Ising model on the hyperkagome lattice, with J₁, J₂, J₂″, J₂‴ and h

The infinite hyperkagome lattice has sites (1,−1,−1), (2,0,−1), (−1,1,−1), (1,0,0), (0,1,0), (−1,2,0), (−1,−1,1), (0,0,1), (2,2,1), (0,−1,2), (2,1,2), (1,2,2), repeated with periods (4,0,0), (0,4,0) and (0,0,4), with metric R² = x² + y² + z². Each site has a spin σ = ±1, and H = Σ J σᵢσⱼ − Σ h σᵢ, counting each pair once, with couplings labelled by symmetry class.

class | R² | example | pairs per site
1 | 2 | (1,0,0) to (0,1,0) | 2
2 | 6 | (2,0,−1) to (0,1,0) | 2
2″ | 6 | (0,1,0) to (2,2,1) | 1
2‴ | 6 | (1,0,0) to (2,2,1) | 1

Bound the ground-state energy per site, E₀, for (J₁, J₂, J₂″, J₂‴, h) = (4, 1, −1, 1, 10), (20, 9, −3, 12, 5) and (4, 2, 2, 2, 15).

With spatial averages M = ⟨σ⟩ and C = ⟨σᵢσⱼ⟩, the energy per site is E = 2J₁C₁ + 2J₂C₂ + J₂″C₂″ + J₂‴C₂‴ − hM. An inequality that holds in every state of a small cluster can be averaged over all the cluster's symmetry images. That makes it a linear constraint on these moments in any configuration, periodic or not. Below, a, b, c, … are the values on a cluster's sites, in order, and brackets give the classes of their pairs. Each step adds a constraint that the last optimum violates, and minimizes E again. The steps were picked from a wider search, with the final certificate known.

For (4, 1, −1, 1, 10), E = −10M + 8C₁ + 2C₂ − C₂″ + C₂‴. Term by term, E ≥ −22 at the moments (M, C₁, C₂, C₂″, C₂‴) = (1, −1, −1, 1, −1).
On the pair a (1,0,0), b (0,1,0) [in class 1], L₁ = ⟨(1−a)(1−b)⟩ = 1 − 2M + C₁ ≥ 0. It was −2 at the last optimum; now linear programming gives E ≥ −12 at (0, −1, −1, 1, −1).
On the equilateral triangle a (1,0,0), b (0,1,0), c (0,0,1) [all pairs in class 1], ⟨(a+b+c)²⟩ = 3 + 6C₁ ≥ 1, as the sum is odd, so L₂ = 1 + 3C₁ ≥ 0. It was −2; now E ≥ −10 at (1/3, −1/3, −1, 1, −1).
On (1,0,0), (2,2,1) [in class 2‴], L₃ = ⟨(1−a)(1−b)⟩ = 1 − 2M + C₂‴ ≥ 0. It was −2/3; now E ≥ −28/3 at (1/3, −1/3, −1, 1, −1/3).
On (−1,2,0), (0,0,1), (−2,1,2) [ab, ac in class 2; bc in 2‴], (a+b+c)² ≥ 1 gives L₄ = 1 + 2C₂ + C₂‴ ≥ 0. It was −4/3; now E ≥ −8 at (1/3, −1/3, −1, 1, 1).
On a (2,0,−1), b (3,1,−1), c (1,0,0), d (0,1,0), e (2,2,1), add these lines, whose means follow the arrows:
  −(a + b + c + e) → −4M
  ab + ac → 2C₁
  ad + bc + be → 3C₂
  −de → −C₂″
  ce → C₂‴
Over 2⁵ states the least sum is −3, so L₅ = 3 − 4M + 2C₁ + 3C₂ − C₂″ + C₂‴ ≥ 0. It was −2; now E ≥ −64/9 at (1/3, −1/3, 1/9, 1, −1/3).
The certificate is E + 64/9 = (10/3)L₁ + (10/9)L₂ + (1/3)L₃ + (2/3)L₅ + (1/3)(1 − C₂″), in which no term is negative. From above, a search of periodic cells suggests σ = −1 only at (0,1,−4), (2,2,−3), (0,3,−2), (2,0,−1), (3,2,0), (0,0,1), (1,2,2), (3,1,3), (1,0,4), (3,3,5), (2,1,6), (1,3,7), with periods (4,0,0), (0,4,0), (0,0,12) (36-site cell). Per cell 48 of 72, 32 of 72, 0 of 36 and 24 of 36 pairs are antiparallel, which matches the optimum, so E₀ = −64/9.
Relative to the ordering energy (a uniformly random configuration’s energy minus this one’s), 64/9, the gap went 209%, 69%, 41%, 31%, 13%, 0, and dropping one constraint reopens it to 63% (L₁), 31% (L₂), 3.1% (L₃) or 13% (L₅). The simpler choice of σ = −1 only at (3,2,0), (0,3,2), (2,0,3), with periods (4,0,0), (0,4,0), (0,0,4) (12-site cell) has moments (1/2, 0, 0, 1, 0), so the certificate's nonzero term is L₂ = 1, and it lies (10/9)·1 = 10/9 above the lower bound.

For (20, 9, −3, 12, 5), E = −5M + 40C₁ + 18C₂ − 3C₂″ + 12C₂‴. With L₁ to L₅, E ≥ −85/3 at (0, −1/3, 0, 1, −1).
On (1,0,0), (0,1,0), (2,2,1) [ab in 1; bc in 2″; ac in 2‴], (a−b+c)² ≥ 1 gives L₆ = 1 − C₁ − C₂″ + C₂‴ ≥ 0. It was −2/3; now E ≥ −568/21 at (1/7, −1/3, −1/7, 13/21, −5/7).
On a (0,−1,−2), b (1,−1,−1), c (−2,0,−1), d (−1,1,−1), e (−1,−2,0), f (1,0,0), g (0,1,0), k (−1,−1,1), l (0,0,1), add:
  −2(a + c + e) − 3(b + d + f + g + k + l) → −24M
  3(bf + dg + fg + fl + gl + kl) → 18C₁
  3(af + bl + cg + df + el + gk) → 18C₂
  −2(ac + ae + ce) → −6C₂″
  3(ad + be + ck) → 9C₂‴
Over 2⁹ states the least sum is −21, so L₇ = 7 − 8M + 6C₁ + 6C₂ − 2C₂″ + 3C₂‴ ≥ 0. It was −8/21; now E ≥ −242/9 at (1/9, −1/3, −1/9, 5/9, −7/9).
The certificate is E + 242/9 = (119/9)L₂ + (5/6)L₃ + (31/4)L₄ + (13/6)L₆ + (5/12)L₇. Take σ = −1 only at (0,1,−4), (2,2,−3), (2,1,−2), (0,3,−2), (2,0,−1), (1,0,0), (3,2,0), (0,0,1), (1,2,2), (3,1,3), (1,0,4), (3,2,4), (3,3,5), (2,1,6), (3,1,7), (1,3,7), with periods (4,0,0), (0,4,0), (0,0,12) (36-site cell). Per cell 48 of 72, 40 of 72, 8 of 36 and 32 of 36 pairs are antiparallel, which matches the optimum, so E₀ = −242/9.
Relative to the ordering energy, 242/9, the gap went 5.4%, 0.59%, 0, and dropping one constraint reopens it to 95% (L₂), 1.0% (L₃), 54% (L₄), 5.4% (L₆) or 0.59% (L₇). As M = 1/9 + (2/9)L₂ − (1/6)L₃ + (1/4)L₄ + (1/6)L₆ − (1/12)L₇, any configuration within ε of E₀ has 1/9 − (1/5)ε ≤ M ≤ 1/9 + (1/13)ε.

For (4, 2, 2, 2, 15), E = −15M + 8C₁ + 4C₂ + 2C₂″ + 2C₂‴. With L₁ to L₇, E ≥ −35/3 at (1/3, −1/3, −1, −1, 1).
On a (−2,0,−1), b (−1,1,−1), c (1,0,0), d (0,1,0), e (−1,−1,1), f (0,0,1), add:
  −(a + b + c + d + e + f) → −6M
  ab + bd + cd + cf + df + ef → 6C₁
  ad + bc + de → 3C₂
  ae → C₂‴
Over 2⁶ states the least sum is −4, so L₈ = 4 − 6M + 6C₁ + 3C₂ + C₂‴ ≥ 0. It was −2; now E ≥ −57/5 at (3/5, 1/5, −3/5, −1, 1/5).
On (0,1,0), (2,2,1) [in class 2″], L₉ = ⟨(1−a)(1−b)⟩ = 1 − 2M + C₂″ ≥ 0. It was −6/5; now E ≥ −53/6 at (1/2, 0, −1/3, 0, 0).
On a (0,−1,−2), b (−2,0,−1), c (−1,1,−1), d (−1,−2,0), e (1,0,0), f (0,1,0), g (−1,−1,1), k (0,0,1), add:
  −(d + k) − 2(a + c + e + g) − 3(b + f) → −16M
  2ef + bc + cf + dg + ek + fk + gk → 8C₁
  ae + bf + ce + fg → 4C₂
  ab + bd → 2C₂″
  ac + bg → 2C₂‴
  af − de → 0, in a further class 3, with R² = 8
Over 2⁸ states the least sum is −8, so L₁₀ = 4 − 8M + 4C₁ + 2C₂ + C₂″ + C₂‴ ≥ 0. It was −2/3; now E ≥ −71/9 at (1/9, −1/3, −1/3, −7/9, −1/3).
On a (−2,0,−1), b (−1,1,−1), c (−1,−2,0), d (1,0,0), e (0,1,0), f (−1,−1,1), g (0,0,1), add:
  −(b + d) − 2(c + e + g) − 3(a + f) → −14M
  2(cf + de + fg) + ab + be + dg + eg → 10C₁
  ae + bd + cg + ef → 4C₂
  2ac → 2C₂″
  2af → 2C₂‴
  ag − cd → 0, in class 3
Over 2⁷ states the least sum is −8, so L₁₁ = 4 − 7M + 5C₁ + 2C₂ + C₂″ + C₂‴ ≥ 0. It was −2/9; now E ≥ −39/5 at (1/5, −1/5, −3/5, −3/5, 1/5).
On the sites of L₁₀, add:
  −(a + e) − 2(c + d + g + k) − 3(b + f) → −16M
  bc + cf + dg + ef + fk + gk → 6C₁
  bf + ce + dk + fg → 4C₂
  2bd + ab + ad → 4C₂″
  ac + bg → 2C₂‴
  bk − de → 0, in class 3
Over 2⁸ states the least sum is −8, so L₁₂ = 4 − 8M + 3C₁ + 2C₂ + 2C₂″ + C₂‴ ≥ 0. It was −2/5; now E ≥ −101/13 at (3/13, −3/13, −3/13, −3/13, −7/13).
On a (2,0,−1), b (1,3,−1), c (1,0,0), d (0,1,0), e (−1,2,0), f (3,2,0), g (3,−1,1), k (0,0,1), l (2,2,1), m (0,−1,2), o (2,1,2), p (1,2,2), r (0,3,2), s (2,0,3), t (−1,1,3), add:
  −(a + e + f + m + r + s) − 2(b + g + t) − 3(c + d + k + l + o + p) → −30M
  2(cd + ck + dk + lo + lp + op) + ac + de + fl + km + os + pr → 18C₁
  ad + cm + ek + fo + lr + ps → 6C₂
  3(co + dl + kp) + 2(bd + bl + cg + go + kt + pt) → 21C₂″
  2(cl + dp + ko) + ag + be + bf + gs + mt + rt → 12C₂‴
Over 2¹⁵ states the least sum is −21, so L₁₃ = 7 − 10M + 6C₁ + 2C₂ + 7C₂″ + 4C₂‴ ≥ 0. It was −12/13; now E ≥ −271/35 at (9/35, −9/35, −9/35, −9/35, −1/7).
The certificate is E + 271/35 = (6/35)L₈ + (8/5)L₁₀ + (1/35)L₁₁ + (3/35)L₁₂ + (1/35)L₁₃. Take σ = −1 only at (1,2,−2), (3,1,−1), (−1,−2,0), (0,1,0), (1,4,0), (−1,3,1), (3,3,1), (0,−1,2), (−2,1,2), (2,1,2), (1,3,3), (1,0,4), with periods (4,0,4), (0,4,4), (4,4,−4) (36-site cell). Per cell 48 of 72, 36 of 72, 18 of 36 and 18 of 36 pairs are antiparallel, and the moments are (1/3, −1/3, 0, 0, 0), so −271/35 ≤ E₀ ≤ −23/3. The gap, (3/35)·(1/3) + (1/35)·(5/3) = 8/105, comes from L₁₂ = 1/3 and L₁₃ = 5/3. The search did not close it.
Relative to the ordering energy, 23/3, the gap went 52%, 49%, 15%, 2.9%, 1.7%, 1.3%, 0.99%, and dropping one constraint widens it to 1.3% (L₈), 6.4% (L₁₀), 1.0% (L₁₁), 1.4% (L₁₂) or 1.3% (L₁₃). The simpler choice of σ = −1 only where x − y + z ≡ 3 mod 4 (12-site cell) has moments (1/2, 0, 0, 0, 0), so the certificate's nonzero terms are L₈ = 1, L₁₁ = 1/2 and L₁₃ = 2, and it lies (6/35)·1 + (1/35)·(1/2) + (1/35)·2 = 17/70 above the lower bound.

The searches whose results were kept took 2 s.